Binary alloy on the A15 lattice, with V₁, V₂, V₃, W and ε_B

The infinite A15 lattice has sites (0,0,0), (2,2,2) of type A and (0,2,−1), (2,−1,0), (2,1,0), (0,2,1), (−1,0,2), (1,0,2) of type B, repeated with periods (4,0,0), (0,4,0) and (0,0,4), with metric R² = x² + y² + z². Each site has an occupation n = 0 or 1, and H = Σ V nᵢnⱼ + Σ W nᵢnⱼnₖ, counting each pair once, with couplings labelled by symmetry class. A solute atom also costs ε_B on type B. A solute atom has n = 1, and a host atom n = 0. W acts on every image of the triangle (2,−1,0), (0,0,0), (2,1,0) (3/2 per site).

class | R² | example | pairs per site
1 | 4 | (2,−1,0) to (2,1,0), B–B | 3/4
2 | 5 | (0,0,0) to (2,1,0), A–B | 3
3 | 6 | (2,1,0) to (0,2,1), B–B | 3

Bound the least energy per site E₀ at each concentration θ from 0 to 1, for (V₁, V₂, V₃, W, ε_B) = (10, 7, 7, −2, 5), (3, 1, 1, 1, 3) and (−20, −8, 11, 11, 7).

With spatial averages θ = ⟨n⟩, P = ⟨nᵢnⱼ⟩ and T = ⟨nᵢnⱼnₖ⟩, the energy per site is E = (3/4)V₁P₁ + 3V₂P₂ + 3V₃P₃ + (3/2)WT + (3/4)ε_B θ_B. An inequality that holds in every state of a small cluster can be averaged over all the cluster's symmetry images. That makes it a linear constraint on these moments in any configuration, periodic or not. Below, a, b, c, … are the values on a cluster's sites, in order, and brackets give the classes of their pairs. Coexisting domains of two structures attain the chord between their points (θ, E). Kanamori's method proves a chord to be E₀ by writing E minus the chord as a sum of nonnegative terms. Overall θ = (θ_A + 3θ_B)/4.

For (10, 7, 7, −2, 5), E = (15/4)θ_B + (15/2)P₁ + 21P₂ + 21P₃ − 3T. A search of periodic cells suggests these structures, with moments (θ_A, θ_B, P₁, P₂, P₃, T):
I: the pure host; (0, 0, 0, 0, 0, 0); θ = 0, E = 0
II: solute atoms on type A and host atoms on type B; (1, 0, 0, 0, 0, 0); θ = 1/4, E = 0
III: solute atoms only at (−1,0,−2), (2,2,−2), (2,−1,0), (0,0,0), (4,0,0), (0,4,0), (0,2,1), (2,−2,2), (5,0,2), (−2,2,2), (2,2,2), (0,−2,3), (0,0,4), (2,1,4), with periods (4,4,4), (4,−4,4), (−4,4,4) (32-site cell, space group I-43d); (1, 1/4, 0, 1/4, 0, 0); θ = 7/16, E = 99/16
IV: solute atoms only where 3y + z ≡ 0, 1, 3, 4 mod 8 (16-site cell, space group P4₂/mnm); (1, 1/3, 1/6, 1/3, 0, 1/6); θ = 1/2, E = 9
V: host atoms only at (3,0,−2), (0,2,−1), (2,−1,0), (0,2,1), (1,0,2), (2,1,4), with periods (4,0,0), (0,4,4), (0,4,−4) (16-site cell, space group P-4n2); (1, 1/2, 1/6, 1/2, 1/6, 1/6); θ = 5/8, E = 133/8
VI: host atoms only where 2x + y + z ≡ 1, 3 mod 8 (16-site cell, space group P4₂/mnm); (1, 2/3, 1/2, 2/3, 1/3, 1/2); θ = 3/4, E = 103/4
VII: host atoms only at (1,0,−2), (−2,−1,0), (2,5,0), (0,2,1), (3,0,2), (0,−2,3), with periods (4,4,4), (4,−4,4), (−4,4,4) (32-site cell, space group I-43d); (1, 3/4, 1/2, 3/4, 1/2, 1/2); θ = 13/16, E = 501/16
VIII: the pure solute; (1, 1, 1, 1, 1, 1); θ = 1, E = 201/4

On the triangle a (2,−1,0), b (0,0,0), c (2,1,0) [types BAB; ab, bc in class 2; abc in T], ⟨ab(1−c) + bc(1−a)⟩ = 2P₂ − 2T, so L₁ = P₂ − T ≥ 0.
Chord I–II is exact, as E = 3L₁ + (15/4)θ_B + (15/2)P₁ + 18P₂ + 21P₃ ≥ 0.
On the triangle a (0,0,0), b (2,1,0), c (0,2,1) [types ABB; ab, ac in class 2; bc in 3], the integer N = a+b+c has ⟨N⟩ = θ_A + 2θ_B and ⟨N²⟩ = θ_A + 2θ_B + 4P₂ + 2P₃, so (N−1)(N−2) ≥ 0 gives L₂ = 1 − θ_A − 2θ_B + 2P₂ + P₃ ≥ 0.
On (2,−1,0), (0,0,0), (2,1,0) [types BAB; ac in 1; ab, bc in 2; abc in T], L₃ = ⟨(1−a)(1−b)(1−c)⟩ = 1 − θ_A − 2θ_B + P₁ + 2P₂ − T ≥ 0.
On the tetrahedron a (2,−1,0), b (0,0,0), c (2,1,0), d (1,0,2) [types BABB; ac in 1; ab, bc, bd in 2; ad, cd in 3], N = a+b+c+d has ⟨N⟩ = θ_A + 3θ_B and ⟨N²⟩ = θ_A + 3θ_B + 2P₁ + 6P₂ + 4P₃, so (N−1)(N−2) ≥ 0 gives L₄ = 1 − θ_A − 3θ_B + P₁ + 3P₂ + 2P₃ ≥ 0.
Chord II–III is exact, as E − (33θ − 33/4) = (3/4)L₂ + 3L₃ + (9/2)L₄ + (45/4)P₃ ≥ 0.
On the tetrahedron a (2,−1,0), b (2,1,0), c (1,0,2), d (3,0,2) [types BBBB; ab, cd in 1; ac, ad, bc, bd in 3], N = a+b+c+d has ⟨N⟩ = 4θ_B and ⟨N²⟩ = 4θ_B + 4P₁ + 8P₃, so (N−1)(N−2) ≥ 0 gives L₅ = 1 − 4θ_B + 2P₁ + 4P₃ ≥ 0.
Chord III–IV is exact, as E − (45θ − 27/2) = (15/2)L₂ + 3L₃ + (9/4)L₅ + (3/4)(1 − θ_A) + (9/2)P₃ ≥ 0.
On (0,0,0), (2,1,0) [types AB; in class 2], L₆ = ⟨(1−a)(1−b)⟩ = 1 − θ_A − θ_B + P₂ ≥ 0.
On the tetrahedron a (0,0,0), b (2,1,0), c (0,2,1), d (1,0,2) [types ABBB; ab, ac, ad in 2; bc, bd, cd in 3], N = a+b+c+d has ⟨N⟩ = θ_A + 3θ_B and ⟨N²⟩ = θ_A + 3θ_B + 6P₂ + 6P₃, so (N−2)(N−3) ≥ 0 gives L₇ = 3 − 2θ_A − 6θ_B + 3P₂ + 3P₃ ≥ 0.
Chord IV–V is exact, as E − (61θ − 43/2) = 3L₃ + (9/4)L₅ + 3L₆ + 4L₇ + (5/4)(1 − θ_A) ≥ 0.
On the sites of L₅, N = a+b+c+d has ⟨N⟩ = 4θ_B and ⟨N²⟩ = 4θ_B + 4P₁ + 8P₃, so (N−2)(N−3) ≥ 0 gives L₈ = 3 − 8θ_B + 2P₁ + 4P₃ ≥ 0.
Chord V–VI is exact, as E − (73θ − 29) = 3L₃ + 3L₆ + 4L₇ + (9/4)L₈ + (17/4)(1 − θ_A) ≥ 0.
On (2,1,0), (0,2,1) [types BB; in class 3], L₉ = ⟨(1−a)(1−b)⟩ = 1 − 2θ_B + P₃ ≥ 0.
Chord VI–VII is exact, as E − (89θ − 41) = 3L₃ + 15L₆ + (9/4)L₈ + 12L₉ + (17/4)(1 − θ_A) ≥ 0.
On (2,−1,0), (2,1,0) [types BB; in class 1], L₁₀ = ⟨(1−a)(1−b)⟩ = 1 − 2θ_B + P₁ ≥ 0.
Chord VII–VIII is exact, as E − (101θ − 203/4) = 3L₃ + 15L₆ + 21L₉ + (9/2)L₁₀ + (29/4)(1 − θ_A) ≥ 0.

The formation energies E − (201/4)θ are −201/16 (II), −1011/64 (III), −129/8 (IV), −473/32 (V), −191/16 (VI) and −609/64 (VII). A linear program at fixed θ also bounds E₀, starting from the range that the one-site moments leave each term alone (Fréchet's inequalities). The table gives its bound at the θ of II, III, IV, V, VI and VII as larger clusters are admitted, and the worst gap there, relative to the 39/8 by which IV beats a random arrangement with the same θ, which has E = 111/8.

θ | 1/4 | 7/16 | 1/2 | 5/8 | 3/4 | 13/16 | gap
each term alone (Fréchet) | 0 | 9/32 | 3/8 | 87/8 | 24 | 489/16 | 177%
plus L on ≤ 3 sites | 0 | 9/2 | 57/8 | 99/8 | 25 | 501/16 | 87%
plus L on ≤ 4 sites | 0 | 99/16 | 9 | 133/8 | 103/4 | 501/16 | 0

For (3, 1, 1, 1, 3), E = (9/4)θ_B + (9/4)P₁ + 3P₂ + 3P₃ + (3/2)T. The candidates are:
I: θ = 0, E = 0
II: θ = 1/4, E = 0
III: θ = 7/16, E = 21/16
IX: host atoms only where x + y − z ≡ 3 mod 4 (8-site cell, space group R32); (1, 1/2, 0, 1/2, 1/4, 0); θ = 5/8, E = 27/8
VII: θ = 13/16, E = 117/16
VIII: θ = 1, E = 12

Chord I–II is exact, as E = (9/4)θ_B + (9/4)P₁ + 3P₂ + 3P₃ + (3/2)T ≥ 0.
Chord II–III is exact, as E − (7θ − 7/4) = (3/2)L₂ + (1/4)(1 − θ_A) + (9/4)P₁ + (3/2)P₃ + (3/2)T ≥ 0.
Chord III–IX is exact, as E − (11θ − 7/2) = (1/4)L₃ + (3/4)L₅ + (5/2)L₆ + (1/2)P₁ + (7/4)T ≥ 0.
On the sites of L₃, ⟨a(1−b)(1−c) + c(1−a)(1−b)⟩ = 2θ_B − 2P₁ − 2P₂ + 2T, so L₁₁ = θ_B − P₁ − P₂ + T ≥ 0.
Chord IX–VII is exact, as E − (21θ − 39/4) = (9/2)L₆ + (3/4)L₈ + (9/4)L₁₀ + (3/2)L₁₁ + (3/4)(1 − θ_A) ≥ 0.
Chord VII–VIII is exact, as E − (25θ − 13) = (9/2)L₆ + 3L₉ + (15/4)L₁₀ + (3/2)L₁₁ + (7/4)(1 − θ_A) ≥ 0.
The formation energies E − 12θ are −3 (II), −63/16 (III), −33/8 (IX) and −39/16 (VII).

For (−20, −8, 11, 11, 7), E = (21/4)θ_B − 15P₁ − 24P₂ + 33P₃ + (33/2)T. The candidates are:
I: θ = 0, E = 0
X: solute atoms only where x ≡ 1 mod 2 (8-site cell, space group P4₂/mmc); (0, 1/3, 1/3, 0, 0, 0); θ = 1/4, E = −13/4
IV: θ = 1/2, E = −6
V: θ = 5/8, E = −29/8
VI: θ = 3/4, E = −3/4
VII: θ = 13/16, E = 51/16
VIII: θ = 1, E = 63/4

On the sites of L₇, N = b+c+d−a has ⟨N⟩ = −θ_A + 3θ_B and ⟨N²⟩ = θ_A + 3θ_B − 6P₂ + 6P₃, so N(N−1) ≥ 0 gives L₁₂ = θ_A − 3P₂ + 3P₃ ≥ 0.
Chord I–X is exact, as E + 13θ = 15L₁₁ + 3L₁₂ + (1/4)θ_A + 24P₃ + (3/2)T ≥ 0.
On (2,1,0), (0,2,1), (1,0,2) [types BBB; all pairs in class 3], (a+b+c−1)(a+b+c−2) ≥ 0 gives L₁₃ = 1 − 3θ_B + 3P₃ ≥ 0.
On a (2,−1,0), b (0,0,0), c (2,1,0), d (0,2,1), e (−1,0,2), f (1,0,2) [types BABBBB], add these lines, whose means follow the arrows:
  2b → 2θ_A
  e → θ_B
  −ef → −P₁
  −2(bc + bd + be + bf) → −8P₂
  2(cd + cf + de + df) + af → 9P₃
  ce − ae → 0, in a further class 6, with R² = 14
  2bef + abc → 3T
Over 2⁶ states the least sum is 0, so L₁₄ = 2θ_A + θ_B − P₁ − 8P₂ + 9P₃ + 3T ≥ 0.
Chord X–IV is exact, as E − (−11θ − 1/2) = (57/4)L₁₁ + (5/4)L₁₂ + (1/2)L₁₃ + (3/4)L₁₄ + 21P₃ ≥ 0.
Chord IV–V is exact, as E − (19θ − 31/2) = (3/4)L₅ + (33/2)L₁₁ + (5/2)L₁₂ + (15/2)L₁₃ + (29/4)(1 − θ_A) ≥ 0.
Chord V–VI is exact, as E − (23θ − 18) = (3/4)L₈ + (33/2)L₁₁ + (5/2)L₁₂ + (15/2)L₁₃ + (33/4)(1 − θ_A) ≥ 0.
On the sites of L₆, L₁₅ = ⟨b(1−a)⟩ = θ_B − P₂ ≥ 0.
Chord VI–VII is exact, as E − (63θ − 48) = (3/4)L₈ + 30L₉ + (33/2)L₁₁ + (15/2)L₁₅ + (63/4)(1 − θ_A) ≥ 0.
Chord VII–VIII is exact, as E − (67θ − 205/4) = 33L₉ + (3/2)L₁₀ + (33/2)L₁₁ + (15/2)L₁₅ + (67/4)(1 − θ_A) ≥ 0.
The formation energies E − (63/4)θ are −115/16 (X), −111/8 (IV), −431/32 (V), −201/16 (VI) and −615/64 (VII). At θ = 1/2 the linear program's bound, with Fréchet's inequalities always kept, drops from −6 to −317/36 without L₁₁. No other single L matters there.

The searches whose results were kept took 1 s.